Ground-state bootstrap of an anharmonic well in a magnetic field

A spinless particle of unit mass and charge moves in ℝ², with ħ = 1, in a uniform field B = 1 across the plane. H = ½(p − A)² + V, with A = ½B(−y, x) and
  V = (x² − 2)² + 0.5x + 0.25y² + x²y².
Bound the ground energy E₀ on both sides.

Bounds, including those on V and trial energies, are rounded outwards (lower ones down, upper ones up). Widths, growth factors and percentages come from the printed numbers, and keep two significant digits.

Expanded,
  H = 0.5p_x² + 0.5p_y² − 0.5xp_y + 0.5yp_x + x⁴ + x²y² − 3.875x² + 0.375y² + 0.5x + 4.
Means are averaged over the symmetry y → −y with complex conjugation. The equations of motion are
  i[H, x] = p_x + 0.5y
  i[H, y] = p_y − 0.5x
  i[H, p_x] = 0.5p_y − 4x³ − 2xy² + 7.75x − 0.5
  i[H, p_y] = −0.5p_x − 2x²y − 0.75y
and stationarity gives
  O = y: ⟨p_y⟩ − 0.5⟨x⟩ = 0
  O = p_x: 0.5⟨p_y⟩ − 4⟨x³⟩ − 2⟨xy²⟩ + 7.75⟨x⟩ − 0.5 = 0
  O = xy: ⟨xp_y⟩ + ⟨yp_x⟩ − 0.5⟨x²⟩ + 0.5⟨y²⟩ = 0
  O = xp_x: ⟨p_x²⟩ + 0.5⟨xp_y⟩ + 0.5⟨yp_x⟩ − 4⟨x⁴⟩ − 2⟨x²y²⟩ + 7.75⟨x²⟩ − 0.5⟨x⟩ = 0
  O = yp_y: ⟨p_y²⟩ − 0.5⟨xp_y⟩ − 0.5⟨yp_x⟩ − 2⟨x²y²⟩ − 0.75⟨y²⟩ = 0
No operator lowers the ground energy, so ⟨O†[H, O]⟩ ≥ 0:
  O = x − iy: −⟨xp_y⟩ + ⟨yp_x⟩ + 0.5⟨x²⟩ + 0.5⟨y²⟩ + 1 ≥ 0
  O = p_x + ip_y: −0.5⟨p_x²⟩ − 0.5⟨p_y²⟩ + 4⟨x³p_y⟩ − 2⟨x²yp_x⟩ + 2⟨xy²p_y⟩ − 7.75⟨xp_y⟩ − 0.75⟨yp_x⟩ + 0.5⟨p_y⟩ + 7⟨x²⟩ + ⟨y²⟩ − 3.5 ≥ 0
  O = p_x − ip_y: 0.5⟨p_x²⟩ + 0.5⟨p_y²⟩ − 4⟨x³p_y⟩ + 2⟨x²yp_x⟩ − 2⟨xy²p_y⟩ + 7.75⟨xp_y⟩ + 0.75⟨yp_x⟩ − 0.5⟨p_y⟩ + 7⟨x²⟩ + ⟨y²⟩ − 3.5 ≥ 0
  O = p_x − ix: −⟨p_x²⟩ + 0.5⟨xp_y⟩ − 0.5⟨yp_x⟩ − 4⟨x⁴⟩ − 2⟨x²y²⟩ + 13.75⟨x²⟩ + ⟨y²⟩ − 0.5⟨x⟩ − 3.375 ≥ 0
  O = p_y − iy: −⟨p_y²⟩ + 0.5⟨xp_y⟩ − 0.5⟨yp_x⟩ − 2⟨x²y²⟩ + ⟨x²⟩ − 0.75⟨y²⟩ + 0.875 ≥ 0
Products of x and p are Weyl-ordered.

The lowest Landau level and V ≥ −0.715, which a sum of squares proves, give E₀ ≥ −0.215. With mixed moments, H equals 0.5 + v†Gv, where the positive pivots of G's Gaussian elimination show that it is a sum of squares:
  v = (p_y, ip_x, ixy, x², iy, x, 1), G = [0.5, −0.366, 0.038, 0, −0.412, −0.25, 0; −0.366, 0.5, 0, −0.23, 0.25, 0.228, 0.464; 0.038, 0, 1, −0.029, 0, −0.014, 0.058; 0, −0.23, −0.029, 1, 0.053, 0, −2.01; −0.412, 0.25, 0, 0.053, 0.375, 0.196, −0.107; −0.25, 0.228, −0.014, 0, 0.196, 0.145, 0.001; 0, 0.464, 0.058, −2.01, −0.107, 0.001, 4.14], pivots ≈ 0.50, 0.23, 0.99, 0.77, 0.023, 0.0087, 0.10
So E₀ ≥ 0.5.

By themselves, squares O†O with O above weight 2 add nothing, since their leading terms can't cancel. They count in the rows that impose both ⟨O†O⟩ ≥ 0 and ⟨O†[H, O]⟩ ≥ 0. The weights are 1 for x and y and 2 for each momentum. The table has the least and greatest ⟨H⟩ that the constraints allow, for all O up to a weight, from exactly checked semidefinite duals. The width between them is relative to E₀ − min V ≈ 2.96.

constraints | free moments | lower | upper | width | seconds
squares only | 16 | 0.62 | none | — | 0.06
both, weight 2 | 13 | 0.62 | 4.11 | 1.2 | 0.1
both, weight 3 | 27 | 2.185 | 3.73 | 0.52 | 0.2
both, weight 4 | 43 | 2.24583 | 3.24 | 0.34 | 1
both, weight 5 | 70 | 2.2460541 | 2.24698 | 3.1×10⁻⁴ | 5
both, weight 6 | 99 | 2.24606124 | 2.24606205 | 2.7×10⁻⁷ | 26

A trial state with 46 oscillator states a mode gives E₀ ≤ 2.24606130. With constraints left out at weight 5, each bound's distance from the opposite end of the best interval, [2.24606124, 2.24606130], grows by the factor in brackets:

restriction | lower | upper
momenta appear in no product | 2.187 (×8200) | 3.97 (×1900)
no product of two momenta | 2.245961 (×14) | 3.36 (×1200)
no O above weight 2 mixes variables | 2.232 (×2000) | 3.44 (×1300)
⟨O†[H, O]⟩ ≥ 0 only to weight 4, stationarity kept | 2.24583 (×32) | 3.24 (×1100)
⟨O†O⟩ only to weight 4 | 2.246041 (×2.8) | 2.266 (×22)

With ⟨H⟩ at most the trial state's energy, the constraints bound other means, beside uncertified values.

mean of | certified at weight 5 | an optimum with squares only
L = xp_y − yp_x | [0.77237, 0.77256] | 0.48
x² + y² | [1.94034, 1.94045] | 2.47
x | [−1.23184, −1.23165] | −0.029
x² − y² | [1.41912, 1.41922] | 1.54
(x² + y²)² | [4.74061, 4.74097] | not fixed

The trial states (x + iy)ᵐ exp(−(x² + y²)/4v) have energies
  m = 0: 0.25/v + 4 − 3.5v + 4v² ≤ 3.740 at v = 0.54
  m = 1: 0.5/v + 3.5 − 7v + 12v² ≤ 3.867 at v = 0.41
At B = 0, weight 5 and a trial state put the ground energy in [2.195400, 2.195449], so the diamagnetic shift is in [0.0506122, 0.0506613]. Keeping the zero-field state adds B²⟨x² + y²⟩/8 ≈ 0.242, which is 380% above the shift's upper bound. In other fields, at weight 5:

B | E₀ | ⟨xp_y − yp_x⟩
0.5 | [2.2083, 2.2103] | [0.3810, 0.3822]
1.5 | [2.30641, 2.30733] | [1.1761, 1.1766]
2 | [2.3871, 2.3892] | [1.5920, 1.5926]